Stretching zero-point energy of fluoro(methyl)silane

Consider the 7 bonds of fluoro(methyl)silane (SMILES C[SiH2]F), leaving out all other motion: 1 is Si–F (1.633 Å, a = 1.75 Å⁻¹); 2 is C–Si (1.868 Å, a = 1.51 Å⁻¹); 3 and 4 are Si–H (1.490 Å, a = 1.47 Å⁻¹); 5 and 6 are C–H (1.102 Å, a = 1.93 Å⁻¹); 7 is C–H (1.103 Å, a = 1.92 Å⁻¹). With Δrᵢ a bond's extension and aᵢ its Morse parameter, let xᵢ = aᵢΔrᵢ ∈ ℝ, pᵢ = −i∂/∂xᵢ and yᵢ = 1 − exp(−xᵢ). Wilson's kinetic matrix and B3LYP/def2-SVP force constants, rounded and without couplings under 0.4%, give symmetric matrices g and f. In cm⁻¹, H = p·gp + y·fy, with

p·gp = 4.56p₁² + 4.58p₂² + 37.4(p₃² + p₄²) + 67.5(p₅² + p₆²) + 66.8p₇² − p₁p₂ − 0.93(p₁p₃ + p₁p₄) − 0.97(p₂p₃ + p₂p₄) − 2.9(p₂p₅ + p₂p₆) − 2.8p₂p₇ − 0.89p₃p₄ − 3.3p₅p₆ − 3.2(p₅p₇ + p₆p₇),
y·fy = 43300y₁² + 33300y₂² + 33600(y₃² + y₄²) + 35900(y₅² + y₆²) + 36000y₇² + 1800y₁y₂ + 1400(y₁y₃ + y₁y₄) + 910(y₂y₃ + y₂y₄) + 320(y₂y₅ + y₂y₆) + 330y₂y₇ + 760y₃y₄.

Bound its lowest eigenvalue E. All claims are about this model, not about experiment.

Bounds, including any figure marked "at least", are rounded outwards (lower ones down, upper ones up); within lower bounds, ε and d·η/2 are rounded up, and the bonds' energies down. The percentages below come from the printed numbers.

Uncoupled, each bond would be a Morse oscillator with energy √(gᵢᵢfᵢᵢ) − gᵢᵢ/4, in all 443.211 + 389.385 + 2·1111.650 + 2·1539.804 + 1534.042 = 7669.546. Since |2gᵢⱼpᵢpⱼ| ≤ ε(gᵢᵢpᵢ² + gⱼⱼpⱼ²) for ε = |gᵢⱼ|/√(gᵢᵢgⱼⱼ), and likewise for f, paying for the cross terms leaves the shares (0.818, 0.567, 0.914, 0.914, 0.868, 0.868, 0.871) of the gᵢᵢ and (0.938, 0.933, 0.955, 0.955, 0.995, 0.995, 0.995) of the fᵢᵢ. So E ≥ 388.29 + 283.39 + 2·1038.77 + 2·1432.02 + 1429.09 = 7042.35, and with one quantum in bond 2 the next level is at least 7605.25.

Completing a square with any vector field F(x) gives p·gp ≥ div F − F·g⁻¹F. Take F = N(y − η) for a matrix N with diagonal d, so that div F = Σdᵢ(1 − yᵢ), and put η = f⁻¹d/2. What remains is a quadratic form, and

E ≥ tr N − d·η/2 whenever f − Nᵀg⁻¹N ⪰ 0.

For N = diag(406, 265.3, 1100.4, 1100.4, 1478.2, 1478.2, 1474.1) that matrix has the pivots 6590, 16800, 1010, 971, 2850, 2120, 0.146, and E ≥ 7302.6 − 64.42. The choice N = √(gf) makes the matrix vanish. Its trace is half the sum of the harmonic frequencies 758.5, 896.5, 2240.1, 2242.5, 3034.8, 3142.2, 3151.2, which before their rounding is at least 7732.864. It has d = (442.79, 386.02, 1120.69, 1120.69, 1556.20, 1556.20, 1550.28) and η = (0.00448, 0.00491, 0.0163, 0.0163, 0.0217, 0.0217, 0.0215), whose unrounded values give d·η/2 ≤ 70.612.

From above, take the product of exp(−bᵢ(1 − mᵢ)xᵢ + bᵢyᵢ), with b = (97.45, 85.27, 29.97, 29.97, 23.06, 23.06, 23.21) and means ⟨y⟩ = m = (0.0045, 0.00498, 0.0163, 0.0163, 0.0217, 0.0217, 0.0215). Its energy is 3799.41 (kinetic) + 3800.18 (variances) + 70.71 (m·fm). Ritz's method multiplies it by polynomials in y. Each distance below is to the best opposite bound, 7662.252 or 7662.278, relative to the anharmonic correction 70.612.

method | bound | distance | time
N diagonal | ≥ 7238.18 | 601% | 30 ms
N on bonds that meet (31 entries) | ≥ 7661.30 | 1.4% | 50 ms
N full (49 entries) | ≥ 7662.252 | 0.037% | 10 ms
degree 0 (1 function) | ≤ 7670.3 | 11% | 50 ms
degree 2 (36 functions) | ≤ 7662.42 | 0.24% | 60 ms
degree 4 (330 functions) | ≤ 7662.279 | 0.038% | 70 ms
degree 6 (1716 functions) | ≤ 7662.278 | 0.037% | 200 ms

Temple's inequality cannot start, since 7605.25 is 57.0 below the trial energy. So 7662.252 ≤ E ≤ 7662.278 for fluoro(methyl)silane, and the uncoupled value is too high by at least 7.2.

Forcing some entries of N to zero, and maximizing its trace again, shows what the 5 kinds of pair with the largest |NᵢⱼNⱼᵢ| are worth; the loss is the fall in the lower bound. Couplings are relative to the geometric mean of the diagonal, and the correlation of the y's is the Ritz state's.

pairs | bonds | in g | in f | correlation | loss
(2,5) (2,6) | C–Si, C–H | −0.082 | 0.005 | −0.036 | 86
(2,7) | C–Si, C–H | −0.080 | 0.005 | −0.035 | 57
(5,6) | C–H, C–H | −0.024 | 0 | −0.012 | 38
(5,7) (6,7) | C–H, C–H | −0.024 | 0 | −0.012 | 52
(1,2) | Si–F, C–Si | −0.109 | 0.024 | −0.067 | 36

For other masses, recalculate the full N, and the Ritz value at degree 6 with b and m adapted to the new g. A deuteron on bond 3 makes g₃₃ = 19.34 and 7351.318 ≤ E ≤ 7351.345. A deuteron on bond 5 makes g₅₅ = 36.37 and 7254.849 ≤ E ≤ 7254.879. A deuteron on bond 7 makes g₇₇ = 35.99 and 7256.360 ≤ E ≤ 7256.389. In this model deuterium therefore prefers bond 5 (C–H), by at least 1.4 cm⁻¹.

Gaps and ratios use the printed bounds unless stated. Intermediate decimals and uncertified values are each rounded from full precision. The final lower bound is that of the full N, kept to eight decimals.